A band-filling lower bound for the infinite-U Hubbard model on the honeycomb lattice at n = 3/4

Spin-½ electrons move on an infinite two-dimensional lattice with sites A and B in each cell, and the operators c are projected so that no site is doubly occupied. Each cell's bonds, with the far end's cell offset in brackets, are A–B, B–A(1,0), B–A(0,1). Each site has three bonds.

  H = −Σ_bonds t T_ij,

with T_ij = Σ_σ (c†_iσ c_jσ + h.c.) and n_i = n_i↑ + n_i↓. Here t = 1. There are n = 3/4 electrons per site, or 3/2 per cell, and e is the ground-state energy per site. How well does Pauli's principle for the projected operators bound e?

Bounds are rounded outwards (lower ones down, upper ones up), and a tiny safety margin can shift even round values. Gaps and percentages come from the printed numbers.

All sites are equivalent, so a ground state averaged over lattice symmetries and spin rotations has ⟨n_iσ⟩ = 3/8. The projected operators obey {c_iσ, c†_jσ} = δ_ij (1 − n_i,−σ), so a level ε of the hopping matrix holds at most 5/8 of an electron of each spin. For any μ,
  e ≥ 0.75μ + 2 avg f(ε), with f = min(0, τ) and τ = (5/8)(ε − μ),
where avg is the mean over the levels.

At wave vector k the levels solve ε² − 3 − 2 cos k₁ − 2 cos k₂ − 2 cos(k₁ − k₂) = 0. Let w sum the products of t over the walks of j steps from A to each site. By j:
    1: 1 on B(−1,0), B(0,−1), B. Σw² = 3.
    2: 3 on A; 1 on A(−1,0), A(−1,1), A(0,−1), A(0,1), A(1,−1), A(1,0). Σw² = 15.
    3: 5 on B(−1,0), B(0,−1), B; 2 on B(−1,−1), B(−1,1), B(1,−1); 1 on B(−2,0), B(−2,1), B(0,−2), B(0,1), B(1,−2), B(1,0). Σw² = 93.
    4: 15 on A; 8 on A(−1,0), A(−1,1), A(0,−1), A(0,1), A(1,−1), A(1,0); 2 on A(−2,1), A(−1,−1), A(−1,2), A(1,−2), A(1,1), A(2,−1); 1 on A(−2,0), A(−2,2), A(0,−2), A(0,2), A(2,−2), A(2,0). Σw² = 639.
    5: 31 on 3 sites; 18 on 3 sites; 11 on 6 sites; 3 on 6 sites; 2 on 3 sites; 1 on 6 sites. Σw² = 4653.
    6: 93 on A; 60 on 6 sites; 24 on 6 sites; 15 on 6 sites; 3 on 12 sites; 1 on 6 sites. Σw² = 35169.
The moment M_j = avg ε^j is (−1)^j w at the start, and M_2j = Σw². So M_2 = 3, M_4 = 15, M_6 = 93 and M_8 = 639, and odd ones vanish.

A site's |t| add up to 3, so x = ε/3 lies in [−1, 1], and any polynomial p(x) ≤ f there gives a bound. It suffices that p ≤ 0 and p ≤ τ, which exact root isolation confirms. The mean of x^j is M_j/3^j.
  μ = 0.4: τ = 0.625ε − 0.25, p = −0.791x² + 1.148x − 0.418, and 0.3 + 2(−0.418 − 0.791 × 1/3) gives e ≥ −1.0634.
  μ = 0.4: τ = 0.625ε − 0.25, p = 0.423x⁴ − 0.169x³ − 1.135x² + 1.231x − 0.352, and 0.3 + 2(−0.352 − 1.135 × 1/3 + 0.423 × 5/27) gives e ≥ −1.0040.
  μ = 0.9: τ = 0.625ε − 0.5625, p = 0.469x⁶ + 0.652x⁵ − 0.461x⁴ − 1.18x³ − 0.655x² + 1.747x − 0.573, and 0.675 + 2(−0.573 − 0.655 × 1/3 − 0.461 × 5/27 + 0.469 × 31/243) gives e ≥ −0.9588.
For the last, with each entry rounded from its exact value:
ε | τ | f | p
−3 | −2.438 | −2.438 | −2.439
−2.25 | −1.969 | −1.969 | −1.971
−1.5 | −1.500 | −1.500 | −1.505
−0.75 | −1.031 | −1.031 | −1.035
0 | −0.563 | −0.563 | −0.573
0.75 | −0.094 | −0.094 | −0.197
1.5 | 0.375 | 0 | −0.012
2.25 | 0.844 | 0 | −0.037
3 | 1.313 | 0 | −0.001

Upper bounds come from trial states. Uncorrelated sites, filled at random, have energy 0. A Fermi sea with one fixed spin direction on each site (a net spin of 0.38 per site) gives e ≤ −0.5465. Separate strips holding 11/12 of the bonds, in matrix-product states of bond dimension 120, give e ≤ −0.5430. A gap is the distance from a lower bound to −0.5465, relative to the energy 0.5465 gained over the uncorrelated sites.

Higher degrees use longer walks:
highest degree allowed | μ | lower bound | gap | seconds
2 | 0.4 | −1.0634 | 95% | 0.2
4 | 0.4 | −1.0040 | 84% | 0.2
6 | 0.9 | −0.9588 | 75% | 0.1
8 | 0.89 | −0.9333 | 71% | 0.1
12 | 0.88 | −0.9191 | 68% | 0.2
16 | 0.93 | −0.9131 | 67% | 0.3
24 | 0.89 | −0.9077 | 66% | 0.4

Without the projection, the degree-24 bound on the free band is −1.4048, a gap of 157%. The table's last row closes 58% of that.

Anderson's bound instead spreads one cell of H − μN over equivalent terms of an operator h on the sites A01 B01 A02 B10 A11 B11, numbered from 1, and takes its lowest level over all particle numbers. Sites are named by position, so B10 is site B of cell (1,0). The best weights, at μ = 1.97, round to
  h = −1.98(T_12 + T_23 + T_45 + T_56)/4 − 1.02 T_25 − 1.09(n_1 + n_3 + n_4 + n_6)/4 − 2.85(n_2 + n_5)/2.
With 0, 1, 2, … electrons the lowest levels are about 0.00, −2.65, −3.71, −4.05, −4.306, −4.304, −3.94. The proved minimum gives e ≥ [−4.3057 + 1.97 × 1.5]/2 ≥ −0.6754. A separate certificate, not shown, has less rounded coefficients, and its own minimum over all particle numbers gives −0.6751.
Below, n varies, and new upper bounds are from mean-field states.
n | no projection | degree 24 | cluster | upper bound
1/8 | −0.3492 | −0.3473 | −0.3751 | −0.3211
1/4 | −0.6457 | −0.6311 | −0.6751 | −0.5465
1/2 | −1.0993 | −0.9868 | −0.9125 | −0.7872
3/4 | −1.4048 | −0.9077 | −0.6751 | −0.5465
7/8 | −1.5144 | −0.5700 | −0.3751 | −0.3211
The cluster beats the degree-24 bound at n = 1/2, 3/4 and 7/8.

Result: −0.6751 ≤ e ≤ −0.5465, a gap of 24%. The lower bound comes from the separate certificate for the cluster.